Raising a lower bound with batches of operators: 6 electrons in 6 orbitals of the triplet C#C[C]C#CC

The triplet C₆H₄ (SMILES C#C[C]C#CC, with its heavy atoms numbered from the left). Its heavy atoms lie along y. Bond lengths in Å: C1–C2 1.23; C2–C3 1.30. We keep 6 electrons in 6 localized ROHF/6-31G orbitals of the triplet, and freeze the other 34. Filled in the mean field: 1 = πx(C1–C2), 2 = πz(C1–C2). Half filled: 3 = px(C1) − px(C3) + px(C5), 4 = pz(C1) − pz(C3) + pz(C5). Empty: 5 = πx*(C1–C2–C3), 6 = πz*(C1–C2–C3).

Let a_p and b_p remove an up and a down electron from orbital p, and E_pq = a_p†a_q + b_p†b_q. Then H = Σ h_pq E_pq + ½ Σ (pq|rs) (E_pq E_rs − δ_qr E_ps) is defined by these rounded integrals, with h_pq = h_qp and (pq|rs) = (qp|rs) = (rs|pq). Any others are set to zero. That can drop small repulsion integrals, apart from their mean field, which we add to h. With that and the rounding, this H is only a model of the active space. Energies are in millihartree.
h11 = −2214, h22 = −2214, h33 = −1660, h44 = −1660, h55 = −1803, h66 = −1803, h13 = −27, h15 = 157, h24 = −27, h26 = 157, h35 = −90, h46 = −90
(11|11) = 439, (11|22) = 406, (11|33) = 291, (11|44) = 277, (11|55) = 450, (11|66) = 419, (22|22) = 439, (22|33) = 277, (22|44) = 291, (22|55) = 419, (22|66) = 450, (33|33) = 341, (33|44) = 316, (33|55) = 308, (33|66) = 294, (44|44) = 341, (44|55) = 294, (44|66) = 308, (55|55) = 481, (55|66) = 446, (66|66) = 481
(12|12) = 17, (13|13) = 65, (14|14) = 5, (15|15) = 109, (16|16) = 12, (23|23) = 5, (24|24) = 65, (25|25) = 12, (26|26) = 109, (34|34) = 13, (35|35) = 68, (36|36) = 5, (45|45) = 5, (46|46) = 68, (56|56) = 18
(11|13) = 38, (11|15) = −48, (11|24) = 33, (11|26) = −41, (11|35) = 42, (11|46) = 37, (22|13) = 33, (22|15) = −41, (22|24) = 38, (22|26) = −48, (22|35) = 37, (22|46) = 42, (33|13) = −40, (33|15) = 4, (33|24) = −34, (33|26) = −2, (33|35) = −42, (33|46) = −37, (44|13) = −34, (44|15) = −2, (44|24) = −40, (44|26) = 4, (44|35) = −37, (44|46) = −42, (55|13) = 35, (55|15) = −48, (55|24) = 30, (55|26) = −41, (55|35) = 41, (55|46) = 36, (66|13) = 30, (66|15) = −41, (66|24) = 35, (66|26) = −48, (66|35) = 36, (66|46) = 41
(12|14) = 3, (12|16) = −4, (12|23) = 3, (12|25) = −4, (12|34) = 7, (12|36) = 3, (12|45) = 3, (12|56) = 15, (13|15) = 31, (13|24) = 55, (13|26) = 26, (13|35) = 62, (13|46) = 54, (14|16) = 3, (14|23) = 5, (14|25) = 3, (14|34) = −3, (14|36) = 4, (14|45) = 4, (14|56) = 2, (15|24) = 26, (15|26) = 85, (15|35) = 26, (15|46) = 22, (16|23) = 3, (16|25) = 12, (16|34) = 3, (16|36) = 2, (16|45) = 2, (16|56) = −4, (23|25) = 3, (23|34) = −3, (23|36) = 4, (23|45) = 4, (23|56) = 2, (24|26) = 31, (24|35) = 54, (24|46) = 62, (25|34) = 3, (25|36) = 2, (25|45) = 2, (25|56) = −4, (26|35) = 22, (26|46) = 26, (34|36) = −3, (34|45) = −3, (34|56) = 7, (35|46) = 58, (36|45) = 5, (36|56) = 3, (45|56) = 3

E₀ is the lowest energy of this finite-basis H for 6 electrons with total spin 1. ⟨H⟩ is linear in the moments γ_pq = ⟨E_pq⟩ and Γ(pq|rs) = ⟨E_pq E_rs⟩ − δ_qr γ_ps, the spin-free one- and two-electron reduced density matrices (RDMs). As H is real, we can take the state to be real, with γ_pq = γ_qp and Γ(pq|rs) = Γ(rs|pq) = Γ(qp|sr). Minimizing ⟨H⟩ over all values of the moments that meet a chosen set of necessary conditions is a semidefinite program, and gives a lower bound (the variational 2-RDM method, or bootstrap).

Our operators are the excitations E_pq, the triplet excitations M_pq = √6 b_p†a_q, the singlet pairs S_pq = b_q a_p + b_p a_q, the triplet pairs T_pq = √6 a_q a_p, the hole pairs S† and T†, and c_p = √2 a_p and c†. The square roots only clear fractions. Averaging a state over all directions of its spin leaves γ and Γ unchanged, so we always do so, for trial states too. Then γ and Γ determine the averages of our operators' products.

The N-representability conditions that we impose are:
- Sum rules, two for the number of electrons and one for the total spin: Σ γ_pp = 6, Σ_r Γ(pq|rr) = 5γ_pq and Σ Γ(pq|qp) = −10.
- Box bounds: 0 ≤ γ_pp ≤ 2, 0 ≤ Γ(pp|qq) ≤ 4, and any other γ is within ±1 and Γ within ±2.
- ⟨A†A⟩ ≥ 0 for each single operator A above.
- The square O†O has ⟨O†O⟩ ≥ 0 for every real combination O of the operators in a chosen basis, so that their moment matrix ⟨A†B⟩ is positive semidefinite. It has a block for each type of operator, and the constant 1 counts as type E. Complete blocks give the P (S, T), Q (S†, T†) and G (E, M) conditions.

This H is small enough to diagonalize, so we do that first. To make a trial state, we take the main kets of the exact lowest state, and optimize and round their amplitudes. This trial state, which we don't normalize, gives an upper bound. In its kets, pq creates the singlet pair a_p†b_q† + a_q†b_p†, pp creates a_p†b_p†, and a lone p creates a_p†.
ψ = 100|11 22 3 4⟩ − 11|11 24 3 6⟩ + 11|13 22 4 5⟩ − 10|11 66 3 4⟩ − 10|22 55 3 4⟩ − 7|11 44 2 5⟩ + 7|22 33 1 6⟩ − 5|11 44 2 3⟩ − 5|15 26 3 4⟩ + 5|22 33 1 4⟩ − 4|11 26 3 4⟩ − 4|15 22 3 4⟩ − 4|33 44 1 2⟩ + 3|11 22 3 6⟩ − 3|11 22 4 5⟩ − 3|11 22 5 6⟩ + 3|11 44 3 6⟩ − 3|22 33 4 5⟩ + 2|11 36 2 4⟩ − 2|11 66 2 3⟩ + 2|12 56 3 4⟩ − 2|22 45 1 3⟩ + 2|22 55 1 4⟩ + 2|55 66 3 4⟩ + |13 24 5 6⟩ − |13 66 4 5⟩ − |15 44 2 3⟩ + |24 55 3 6⟩ + |26 33 1 4⟩ + |35 46 1 2⟩
Its energy is U ≈ −7349.172, and its correlation energy, counted from its first ket, is 76. The orbitals hold 1.94, 1.94, 1.00, 1.00, 0.06 and 0.06 electrons. By the gap we mean U minus the lower bound, and by a gain or loss a rise or fall of the lower bound. We also solve with complete blocks beforehand, and use that bound and E₀ to judge our progress and decide when to stop.

We start from 61 operators, and add 6 by a quick search that, after each solve, takes the candidate with the highest estimated gain per operator. That gives this basis:
Complete blocks: c, c†
Block E: 1, E11, E13, E15, E22, E24, E26, E31, E33, E34, E35, E43, E44, E46, E51, E53, E55, E62, E66
Block M: M11, M15, M22, M26, M33, M34, M43, M44, M51, M55, M62, M66
Block S: S11, S15, S22, S26, S33, S34, S44, S55, S66
Block S†: S11†, S15†, S22†, S26†, S33†, S34†, S44†, S55†, S66†
Block T: T15, T26, T34
Block T†: T15†, T26†, T34†
The bound is then −8197.

For a large molecule, one solve for each operator is too slow, so here we add batches of up to 8. A candidate is an operator or small group that would give its block a negative eigenvalue at the minimizer, and its square is that of the lowest eigenvector. In each round we shortlist up to 80 candidates, by cheap estimates that use ψ. Choices are made before rounding, and ties or very near ties are broken arbitrarily. Gains, losses and computed bounds follow from the rounded gaps, so a very small gain or loss shows as zero. Moments, matrix entries, weights and other diagnostics are each rounded from unrounded values, so they can disagree in the last digits, or show as zero when small. Numbers are computed in floating point unless they are called proved. Proved bounds are rounded outwards, and the windows between them come from the printed numbers, as do percentages. By the minimizer we mean the optimal moments, taken near their analytic centre if they aren't unique.

If a square averages to −v at the minimizer, forcing it up to zero should raise the bound by about kv²/2, where k is its stiffness. A new operator often gains more than that, since it allows other squares too. One extra solve gives the stiffness of every square: 1/k = gᵀ(∇²Φ)⁻¹g, where g is the gradient of that average with respect to the independent moments, and Φ = −μ Σ log det is the interior-point solver's barrier, summed over the blocks and scalar inequalities, at the central path's point with μ = gap/200.

Candidates can overlap, if they push the minimizer the same way. With C_ij = g_iᵀ(∇²Φ)⁻¹g_j, the overlap of two is C_ij/√(C_ii C_jj), and a batch's joint estimate is the maximum of w·v − wᵀCw/2 over weights w ≥ 0. We fill batches in several ways: by violation per operator, by estimate per operator, by whatever adds most to the joint estimate per operator, and by estimate within each of the two most promising blocks, if that gives a full batch that is new. To offset the factors √6, we divide the violations in blocks M, T and T† by 3 before comparing them. We then solve again for each batch and keep the best. The gains of single candidates and pairs are shown only for comparison, and the pairs are mostly those with the lowest and highest overlaps.

The dual solution is a certificate: it writes ⟨H⟩ as the bound plus nonnegative terms, such as weighted squares. A term's slack is its value in ψ, so the slacks add up to the gap and show where the bound, or ψ, falls short. In a tight certificate, an operator's square can therefore have a large weight only if the operator nearly annihilates ψ. A certificate's split into squares isn't unique, so squares that we quote in different places can come from different splits.

Round 1. The gap is 848.
The off-diagonal moments that lower the minimizer's energy most, relative to ψ, are Γ(24|46) = −0.56 (−0.19 in ψ; coefficient 124 in ⟨H⟩, counting every term with this moment), Γ(35|46) = −0.42 (−0.03 in ψ; coefficient 116 in ⟨H⟩), Γ(24|26) = −0.52 (−0.02 in ψ; coefficient 62 in ⟨H⟩) and γ35 = 0.20 (0.04 in ψ; coefficient −180 in ⟨H⟩).
The candidates in any of the batches:
add | lowest eigenvector of the enlarged matrix | eigenvalue −v | eigenvector's square in ψ | k | kv²/2 | gain
E12 | 0.7 E12 + 0.5 E34 + 0.5 E43 | −2.8 | 0.03 | 45 | 176 | 55
E21 | 0.7 E21 + 0.5 E34 + 0.5 E43 | −2.7 | 0.03 | 45 | 164 | 55
E56 | 0.7 E56 + 0.5 E34 + 0.5 E43 | −2.7 | 0.03 | 46 | 168 | 55
E65 | 0.7 E65 + 0.5 E34 + 0.5 E43 | −2.8 | 0.04 | 46 | 180 | 55
M13 | 0.7 M13 − 0.4 M22 − 0.3 M26 − 0.3 M66 + … | −8.3 | 0.57 | 2.6 | 90 | 54
M24 | 0.7 M24 − 0.3 M11 − 0.3 M55 − 0.3 M15 + … | −8.4 | 0.64 | 2.5 | 88 | 55
S13 | 0.7 S13 + 0.4 S66 + 0.4 S26 − 0.4 S44 + … | −7.2 | 0.71 | 2.9 | 75 | 54
S13, S24, S35, S46 | 0.4 S46 + 0.4 S35 + 0.4 S24 + 0.4 S13 + … | −16 | 0.4 | 5.1 | 653 | 343
S16 | 0.7 S34 + 0.7 S16 | −1.8 | 0.04 | 16 | 26 | 14
S24 | 0.7 S24 + 0.4 S55 + 0.4 S15 − 0.4 S33 + … | −7.1 | 0.69 | 2.9 | 73 | 50
S25 | 0.7 S34 + 0.7 S25 | −1.9 | 0.04 | 16 | 29 | 15
S35 | 0.7 S35 + 0.4 S66 + 0.4 S26 − 0.4 S44 + … | −7.6 | 0.25 | 3.2 | 92 | 51
S45 | 0.7 S45 − 0.7 S34 | −2.2 | 0.01 | 11 | 27 | 13
S46 | 0.7 S46 + 0.4 S55 + 0.4 S15 − 0.4 S33 + … | −7.6 | 0.24 | 3.2 | 92 | 51
S56 | 0.7 S56 + 0.7 S34 | −2.4 | 0.02 | 19 | 55 | 23
S12† | 0.7 S12† + 0.7 S34† | −2.2 | 0.02 | 19 | 46 | 21
S13† | 0.7 S13† + 0.4 S22† + 0.4 S26† − 0.4 S44† + … | −7.7 | 0.24 | 3.2 | 95 | 57
S13†, S24†, S35†, S46† | 0.4 S13† + 0.4 S24† + 0.4 S46† + 0.4 S35† + … | −16 | 0.4 | 5.1 | 653 | 345
S16† | 0.7 S34† + 0.7 S16† | −1.9 | 0.04 | 16 | 29 | 15
S24† | 0.7 S24† + 0.4 S11† + 0.4 S15† − 0.4 S33† + … | −7.5 | 0.21 | 3.2 | 90 | 54
S25† | 0.7 S34† + 0.7 S25† | −1.9 | 0.04 | 16 | 29 | 16
S35† | 0.7 S35† + 0.4 S22† + 0.4 S26† − 0.4 S44† + … | −7.2 | 0.69 | 3.2 | 83 | 50
S46† | 0.7 S46† + 0.4 S11† + 0.4 S15† − 0.4 S33† + … | −7.3 | 0.66 | 3.3 | 88 | 50
S56† | 0.8 S34† + 0.6 S56† | −1.7 | 0.64 | 21 | 30 | 22
Some pairs of them:
one | other | overlap | gain from both
S13, S24, S35, S46 | S16 | 0.00 | 358
S16 | S16† | 1.00 | 15
S25 | S12† | −0.05 | 37
S25 | S25† | 1.00 | 16
The batches:
filled by | candidates | sum of estimates | joint estimate | gain
most violated | S13†; S35; S46; S24†; S46†; S13; S35†; S24 | 688 | 369 | 356
highest estimates | E65; E12; E56; E21; S13†, S24†, S35†, S46† | 1341 | 883 | 419
best joint estimate | E65; S13†, S24†, S35†, S46†; E12; M13; M24 | 1187 | 1057 | 526
block S only | S13, S24, S35, S46; S56; S25; S16; S45 | 790 | 773 | 440
block S† only | S13†, S24†, S35†, S46†; S12†; S56†; S16†; S25† | 787 | 771 | 422
We keep E12, E65, M13, M24, S13†, S24†, S35† and S46†. Since E12 puts an electron into the nearly full πx(C1–C2), it nearly annihilates ψ, and its square averages to only 0.061 there. The new certificate has E12 in the square of E65 + 0.71 E43 + 0.29 E12 + 0.2 E34, with weight 10, and its cross terms with E12 supply 4.0 of the coefficient 14 of Γ(12|34) in ⟨H⟩.

Round 2. The gap is 322.
Terms with most slack, taking at most one from each block: the square of E46 + 0.99 E24 + 0.53 E53 − 1.7 + … with weight 103 has 45; 10(2 + Γ(14|23)) has 20; 10(2 + Γ(36|45)) has 20.
The candidates in any of the batches:
add | eigenvector | −v | in ψ | k | kv²/2 | gain
E16 | 0.7 E16 + 0.5 E34 − 0.5 E43 + … | −2.8 | 0.02 | 5.8 | 23 | 16
E23 | 0.7 E23 + 0.7 E65 + … | −2.0 | 0.04 | 12 | 24 | 9
E25 | 0.7 E25 − 0.5 E34 + 0.5 E43 + … | −2.8 | 0.02 | 5.7 | 22 | 16
E36, E54 | 0.6 E36 − 0.6 E34 + 0.5 E54 + 0.1 E65 + … | −3.7 | 0.31 | 22 | 151 | 44
E41 | 0.8 E65 + 0.6 E41 + 0.04 E43 + … | −1.6 | 0.40 | 13 | 17 | 8
E45 | 0.7 E45 − 0.5 E43 + 0.5 E65 + … | −2.9 | 0.03 | 23 | 97 | 24
E45, E63 | 0.6 E45 + 0.5 E63 − 0.5 E43 + 0.4 E65 + … | −4.8 | 0.33 | 22 | 253 | 64
M16 | 0.8 M16 − 0.4 M34 − 0.4 M43 | −1.9 | 0.58 | 5.0 | 9 | 12
M25 | 0.8 M25 − 0.5 M43 − 0.3 M34 | −1.6 | 0.53 | 5.2 | 7 | 11
M31 | 0.8 M24 − 0.6 M31 − 0.1 M51 + 0.1 M26 + … | −3.3 | 1.2 | 12 | 65 | 23
M35 | 0.7 M35 − 0.3 M26 − 0.3 M24 − 0.3 M66 + … | −9.1 | 0.51 | 4.9 | 203 | 67
M42 | 0.8 M13 − 0.6 M42 + 0.2 M15 − 0.08 M33 + … | −3.4 | 1.2 | 11 | 64 | 23
M45 | 0.9 M45 + 0.5 M43 + … | −1.0 | 0.65 | 20 | 10 | 7
M46 | 0.7 M46 − 0.3 M55 − 0.3 M13 − 0.3 M11 + … | −9.3 | 0.44 | 4.9 | 212 | 67
M53 | 0.7 M53 − 0.3 M26 − 0.3 M24 − 0.3 M66 + … | −7.7 | 1.8 | 4.5 | 133 | 55
M64 | 0.7 M64 − 0.3 M13 − 0.3 M55 − 0.3 M11 + … | −8.1 | 1.7 | 4.5 | 148 | 55
S56 | 0.7 S56 + 0.7 S34 | −2.4 | 0.02 | 29 | 84 | 23
S12† | 0.7 S12† + 0.7 S34† | −2.4 | 0.02 | 28 | 81 | 23
S16† | 0.7 S34† + 0.7 S16† | −1.9 | 0.04 | 29 | 52 | 15
T12† | 0.9 T12† − 0.5 T34† | −0.87 | 0.57 | 29 | 11 | 9
Some pairs of them:
one | other | overlap | gain from both
M25 | S56 | −0.31 | 35
M31 | M42 | 0.88 | 25
M42 | S12† | 0.85 | 25
M45 | T12† | −0.08 | 18
The batches:
filled by | candidates | sum of estimates | joint estimate | gain
most violated | M46; M35; E45; E16; E25; M64; M53; S56 | 922 | 552 | 196
highest estimates | M46; M35; M64; M53; E45, E63; S56; S12† | 1114 | 586 | 209
best joint estimate | M46; M35; S56; S12†; M25; M16; T12†; S16† | 659 | 662 | 206
block M only | M46; M35; M64; M53; M31; M42; M45; M16 | 844 | 500 | 213
block E only | E45, E63; E36, E54; E23; E16; E25; E41 | 490 | 341 | 201
We keep M16, M31, M35, M42, M45, M46, M53 and M64.

Round 3. The gap is 109.2.
Off the diagonal, the energy is lowered most by Γ(35|46) = −0.41 (−0.03 in ψ; coefficient 116 in ⟨H⟩), Γ(13|24) = −0.42 (−0.04 in ψ; coefficient 110 in ⟨H⟩) and Γ(24|46) = −0.46 (−0.19 in ψ; coefficient 124 in ⟨H⟩).
The candidates in any of the batches:
add | eigenvector | −v | in ψ | k | kv²/2 | gain
E16 | 0.7 E16 − 0.7 E43 − 0.04 E34 − 0.03 E65 + … | −0.71 | 0.015 | 5.5 | 1.4 | 1.4
E21 | 0.8 E65 + 0.5 E21 + 0.2 E43 + 0.1 E34 + … | −0.068 | 0.011 | 430 | 1.0 | 1.9
E25 | 0.7 E25 − 0.7 E34 + … | −2.0 | 0.02 | 5.5 | 11 | 4.0
E36 | 0.7 E36 + 0.7 E65 − 0.1 E43 + 0.09 E12 + … | −0.38 | 0.040 | 14 | 1.0 | 1.7
E42 | 0.5 E15 + 0.5 E13 + 0.5 E46 + 0.5 E42 + … | −0.36 | 0.13 | 79 | 5.1 | 30.2
E52 | 0.8 E43 − 0.6 E52 + … | −1.3 | 0.59 | 6.4 | 5.4 | 3.7
E56 | 0.8 E12 + 0.5 E56 + 0.2 E34 + 0.2 E43 + … | −0.064 | 0.012 | 360 | 0.7 | 1.3
E64 | 0.6 E35 + 0.5 E24 + 0.4 E64 − 0.3 E15 + … | −0.26 | 0.13 | 94 | 3.2 | 25.6
M25 | 0.9 M25 − 0.4 M34 − 0.07 M45 + … | −0.59 | 0.43 | 5.2 | 0.9 | 1.5
M32 | 0.9 M45 + 0.5 M32 + 0.07 M34 − 0.05 M43 + … | −1.3 | 0.80 | 5.5 | 4.6 | 3.6
M36 | 0.8 M45 − 0.6 M36 − 0.1 M43 + 0.05 M34 + … | −0.53 | 0.10 | 14 | 2.0 | 1.2
M52 | 0.9 M45 − 0.5 M16 + 0.2 M52 − 0.08 M43 + … | −0.18 | 0.26 | 8.6 | 0.1 | 0.2
M56 | 0.7 M56 − 0.6 M45 − 0.3 M43 + 0.1 M16 + … | −1.2 | 0.30 | 1.3 | 0.9 | 2.2
M61 | M16 − 0.2 M45 − 0.2 M43 − 0.09 M61 + … | −0.042 | 0.18 | 29 | <0.1 | 0.1
M63 | M45 − 0.3 M63 − 0.08 M16 − 0.06 M43 + … | −0.18 | 0.27 | 42 | 0.7 | 0.6
M65 | 0.9 M65 − 0.5 M34 − 0.2 M45 + 0.05 M16 + … | −0.66 | 0.52 | 5.8 | 1.3 | 1.3
S35 | 0.7 S35 + 0.7 S66 − 0.07 S33 + 0.06 S22 + … | −0.66 | 0.028 | 3.8 | 0.8 | 0.9
S46 | 0.7 S55 + 0.7 S46 + 0.1 S15 − 0.09 S33 + … | −0.75 | 0.031 | 2.1 | 0.6 | 1.6
S56 | 0.7 S56 + 0.7 S34 | −0.38 | 0.020 | 48 | 3.5 | 2.6
S12† | 0.7 S12† + 0.7 S34† | −0.43 | 0.018 | 46 | 4.3 | 3.0
Some pairs of them:
one | other | overlap | gain from both
E25 | E52 | 0.99 | 4.0
E36 | S35 | 0.99 | 2.2
M25 | M36 | −0.44 | 4.0
M65 | S46 | −0.61 | 3.7
The batches:
filled by | candidates | sum of estimates | joint estimate | gain
most violated | E25; E52; S46; E16; S35; M32; S12†; M56 | 29.0 | 19 | 15.2
highest estimates | E25; E42; E52; M32; S12†; S56; E64; M36 | 39.1 | 23 | 66.0
best joint estimate | E25; E42; S12†; S56; M36; S46; E36; M65 | 28.8 | 37 | 47.8
block E only | E25; E42; E52; E64; E16; E36; E21; E56 | 28.8 | 20 | 68.6
block M only | M32; M36; M65; M56; M25; M63; M52; M61 | 10.5 | 10 | 12.2
We keep E16, E21, E25, E36, E42, E52, E56 and E64. The new certificate has E52 in the square of E25 − 0.51 E16 − 0.24 E12 + 0.06 E52 + …, with weight 41, and its cross terms with E52 supply 5.0 of the coefficient 12 of Γ(25|25) in ⟨H⟩.

Round 4. The gap is 40.6.
Slack in each block or other part of the certificate, leaving out any that rounds to zero: single operators 3.7, E 17.4, M 8.4, S 1.4, S† 9.7.
Terms with most slack: the square of S33† + 0.92 S13† + 0.85 S35† + 0.83 S46† + … with weight 7.5 has 8; the square of E15 + 0.99 E26 + 0.8 E13 − 1.7 + … with weight 79 has 6; the square of M13 + 0.96 M35 − 0.92 M24 − 0.86 M46 + … with weight 7.6 has 2.9.
Off the diagonal, the energy is lowered most by Γ(35|46) = −0.20 (−0.03 in ψ; coefficient 116 in ⟨H⟩), Γ(13|24) = −0.20 (−0.04 in ψ; coefficient 110 in ⟨H⟩) and Γ(15|26) = −0.30 (−0.20 in ψ; coefficient 170 in ⟨H⟩).
The candidates in any of the batches:
add | eigenvector | −v | in ψ | k | kv²/2 | gain
E14 | 0.7 E14 − 0.5 E34 − 0.4 E65 + 0.2 E36 + … | −0.17 | 0.024 | 28 | 0.4 | 3.4
E23 | 0.7 E23 − 0.5 E43 + 0.3 E56 + 0.2 E21 + … | −0.10 | 0.028 | 42 | 0.2 | 1.5
E32 | 0.9 E36 + 0.3 E65 − 0.2 E12 + 0.2 E32 + … | −0.021 | 0.022 | 500 | 0.1 | 0.5
E41 | 0.7 E36 + 0.5 E16 + 0.4 E56 − 0.2 E41 + … | −0.035 | 0.050 | 300 | 0.2 | 0.8
E45 | 0.7 E45 + 0.6 E36 + 0.3 E56 + 0.2 E16 + … | −0.88 | 0.027 | 32 | 12 | 5.7
E54 | 0.8 E65 + 0.4 E54 − 0.3 E25 + 0.2 E21 + … | −0.18 | 0.18 | 5.5 | 0.1 | 0.6
E61 | 0.9 E16 − 0.2 E25 + 0.2 E36 + 0.1 E61 + … | −0.020 | 0.021 | 1400 | 0.3 | 0.8
E63 | 0.5 E16 + 0.5 E43 − 0.4 E21 + 0.09 E63 + … | −0.0069 | 0.028 | 860 | <0.1 | 0.2
M25 | 0.7 M25 − 0.7 M16 + 0.1 M45 − 0.09 M43 + … | −0.080 | 0.033 | 130 | 0.4 | 0.5
M36 | 0.7 M45 − 0.7 M36 + 0.1 M34 − 0.04 M43 | −0.65 | 0.10 | 17 | 3.6 | 2.1
M41 | M16 + 0.1 M43 + 0.1 M41 − 0.1 M45 + … | −0.036 | 0.10 | 120 | 0.1 | 0.2
M52 | M16 − 0.2 M45 + 0.1 M43 − 0.1 M52 + … | −0.060 | 0.045 | 100 | 0.2 | 0.4
M56 | 0.7 M56 − 0.6 M45 − 0.3 M43 − 0.06 M16 + … | −1.5 | 0.32 | 1.7 | 1.9 | 2.7
M61 | M16 + 0.1 M43 − 0.1 M61 − 0.03 M34 + … | −0.057 | 0.11 | 110 | 0.2 | 0.4
M63 | 0.9 M16 + 0.3 M45 + 0.09 M43 − 0.08 M63 + … | −0.0085 | 0.087 | 57 | <0.1 | 0.0
M65 | 0.8 M65 − 0.5 M34 − 0.2 M45 + … | −0.66 | 0.59 | 6.5 | 1.4 | 1.2
S46 | 0.7 S55 + 0.7 S46 + 0.07 S15 + 0.05 S11 + … | −0.83 | 0.024 | 2.4 | 0.8 | 1.2
S56 | 0.7 S56 + 0.7 S34 | −0.25 | 0.020 | 74 | 2.3 | 1.8
S12† | 0.7 S34† + 0.7 S12† | −0.24 | 0.018 | 66 | 1.9 | 1.8
T24 | 0.8 T26 + 0.6 T15 − 0.07 T24 | −0.011 | 0.064 | 7.4 | <0.1 | 0.0
T35, T46 | 0.7 T46 − 0.6 T35 − 0.3 T15 − 0.05 T26 | −0.73 | 0.055 | 9.1 | 2.4 | 2.5
T12† | T12† + 0.08 T34† | −0.0043 | 0.019 | 230 | <0.1 | 0.0
Some pairs of them:
one | other | overlap | gain from both
E54 | T24 | −0.82 | 1.1
E63 | S56 | 0.03 | 2.0
M36 | M65 | 0.82 | 2.1
M56 | S46 | 0.97 | 3.1
The batches:
filled by | candidates | sum of estimates | joint estimate | gain
most violated | E45; S46; M56; S56; S12†; M65; M36; E54 | 24.0 | 19 | 9.1
highest estimates | E45; M36; S56; S12†; M56; M65; T35, T46 | 25.5 | 18 | 9.0
best joint estimate | E45; S56; T24; S12†; M36; S46; T12†; E32 | 20.7 | 20 | 10.4
block E only | E45; E14; E61; E23; E41; E32; E54; E63 | 13.3 | 13 | 16.1
block M only | M36; M56; M65; M25; M52; M61; M41; M63 | 7.8 | 10 | 5.5
We keep E14, E23, E32, E41, E45, E54, E61 and E63.

Round 5. The gap is 24.51.
Off the diagonal, the energy is lowered most by Γ(35|46) = −0.17 (−0.03 in ψ; coefficient 116 in ⟨H⟩), Γ(15|26) = −0.29 (−0.20 in ψ; coefficient 170 in ⟨H⟩), Γ(13|24) = −0.16 (−0.04 in ψ; coefficient 110 in ⟨H⟩) and Γ(15|15) = −0.26 (−0.19 in ψ; coefficient 109 in ⟨H⟩).
The candidates in any of the batches:
add | eigenvector | −v | in ψ | k | kv²/2 | gain
M25 | 0.7 M25 − 0.7 M16 + 0.1 M45 + … | −0.039 | 0.048 | 200 | 0.15 | 0.16
M52 | M16 − 0.09 M52 − 0.04 M43 + … | −0.036 | 0.018 | 160 | 0.10 | 0.13
S13 | 0.7 S55 − 0.4 S15 + 0.4 S33 + 0.1 S13 + … | −0.010 | 0.015 | 400 | 0.02 | 0.07
S24 | 0.7 S66 − 0.4 S26 + 0.4 S44 + 0.1 S24 + … | −0.010 | 0.015 | 400 | 0.02 | 0.07
S56 | 0.8 S56 + 0.7 S34 | −0.11 | 0.019 | 120 | 0.73 | 0.82
S12† | 0.7 S12† + 0.7 S34† | −0.13 | 0.018 | 98 | 0.83 | 0.91
S14† | 0.7 S14† − 0.7 S34† | −0.014 | 0.015 | 420 | 0.04 | 0.11
S16† | 0.9 S34† − 0.4 S16† | −0.022 | 0.020 | 1200 | 0.29 | 0.60
S23† | 0.7 S23† − 0.7 S34† | −0.014 | 0.015 | 410 | 0.04 | 0.11
S25† | 0.9 S34† − 0.4 S25† | −0.022 | 0.020 | 1100 | 0.27 | 0.60
S36† | S34† + 0.08 S36† | −0.0059 | 0.020 | 2100 | 0.04 | 0.14
S45† | S34† + 0.08 S45† | −0.0059 | 0.020 | 2100 | 0.04 | 0.14
S56† | S34† + 0.07 S56† | −0.0094 | 0.029 | 1900 | 0.08 | 0.23
T12, T56 | T56 + 0.1 T34 + 0.07 T12 | −0.045 | 0.019 | 400 | 0.41 | 0.54
T13 | 0.9 T15 + 0.5 T26 − 0.07 T13 | −0.012 | 0.063 | 1100 | 0.08 | 0.25
Some pairs of them:
one | other | overlap | gain from both
M52 | S16† | −0.21 | 0.91
S24 | S56† | −0.09 | 0.32
S36† | S45† | 0.81 | 0.28
S45† | S56† | 0.73 | 0.41
The batches:
filled by | candidates | sum of estimates | joint estimate | gain
most violated | S12†; S56; S16†; S25†; S14†; S23†; M25; M52 | 2.45 | 1.6 | 2.06
highest estimates | S12†; S56; S16†; S25†; T12, T56; M25; M52 | 2.78 | 1.8 | 1.63
best joint estimate | S12†; S56; T12, T56; T13; S13; S24; S25† | 2.36 | 1.9 | 1.81
block S† only | S12†; S16†; S25†; S56†; S14†; S23†; S45†; S36† | 1.63 | 1.0 | 2.63
We keep S12†, S14†, S16†, S23†, S25†, S36†, S45† and S56†. To see why S12† and S56† go together, note that S12†|15 26 3 4⟩ = S56†|11 22 3 4⟩ and S12†|12 56 3 4⟩ = −2 S56†|11 22 3 4⟩. In ψ, |15 26 3 4⟩, |12 56 3 4⟩ and |11 22 3 4⟩ have amplitudes −5, 2 and 100, so they cancel in S12† + 0.09 S56†. Its square averages to 0.0012 in ψ, against 0.016 for S12† alone. The new certificate has S56† in the square of S12† + 0.73 S34† − 0.18 S16† + 0.13 S56† + …, with weight 15, and its cross terms with S56† supply 3.9 of the coefficient 24 of Γ(16|25) in ⟨H⟩.

With 40 operators added, the bound is −7371.05 and the gap is 21.88. We stop here, because little is left to gain in this way.

To judge what completing one block would gain, we can add up kv²/2 over the negative eigenvectors that it would have at the last minimizer:
block | lowest eigenvalue | Σ kv²/2 | gain
M | −0.064 | 0.60 | 0.46
S | −0.049 | 0.64 | 1.23
T | −0.0068 | 0.03 | 0.07
T† | −0.028 | 0.14 | 0.19
Completing every block, which gives all of P, Q and G, would leave a gap of 20.46. Adding the T1 and T2 conditions as well, ⟨O†O + OO†⟩ ≥ 0 for every cubic O, would leave 8.53.

The sum-of-squares certificate for the conditions that we chose, rounded to rational numbers and verified in exact arithmetic, proves E₀ ≥ −7371.06. These are some of its main squares:
weight | operator | slack
170 | E15 + 0.56 E26 + 0.23 E13 + 0.58 + … | 3.7
129 | E66 + 0.99 E22 + 0.6 E46 − 3.29 + … | 2.0
116 | E26 + 0.27 E24 + 0.23 E46 + 0.15 E51 + … | 1.2
60 | E35 + 0.92 E13 + 0.86 E55 − 1.56 + … | 1.7
55 | E46 + 0.91 E24 − 0.55 E44 + 0.32 E55 + … | 1.4
30 | M26 + 0.74 M15 + 0.24 M55 + 0.18 M11 + … | 1.2
Since E15 takes an electron from the nearly empty πx*(C1–C2–C3), it nearly annihilates ψ, and its square averages to only 0.043 there.
The sum E22 + E66 counts the electrons in πz(C1–C2) and πz*(C1–C2–C3) together, and that number fluctuates much less than its parts: its variance is 0.016 in ψ, against 0.076 for E66 alone.
Note that E26|15 26 3 4⟩ = 2 E51|11 22 3 4⟩ and E26|12 56 3 4⟩ = −E51|11 22 3 4⟩. In ψ, |15 26 3 4⟩, |12 56 3 4⟩ and |11 22 3 4⟩ have amplitudes −5, 2 and 100, so they cancel in E26 + 0.12 E51. Its square averages to 0.022 in ψ, against 0.043 for E26 alone.

With the trial state, we have proved −7371.06 ≤ E₀ ≤ −7349.17, a window of 21.89, or 29% of ψ's correlation energy. Our earlier diagonalization gave E₀ ≈ −7351.87, so the lower bound is off by 19.19 and the upper by 2.70.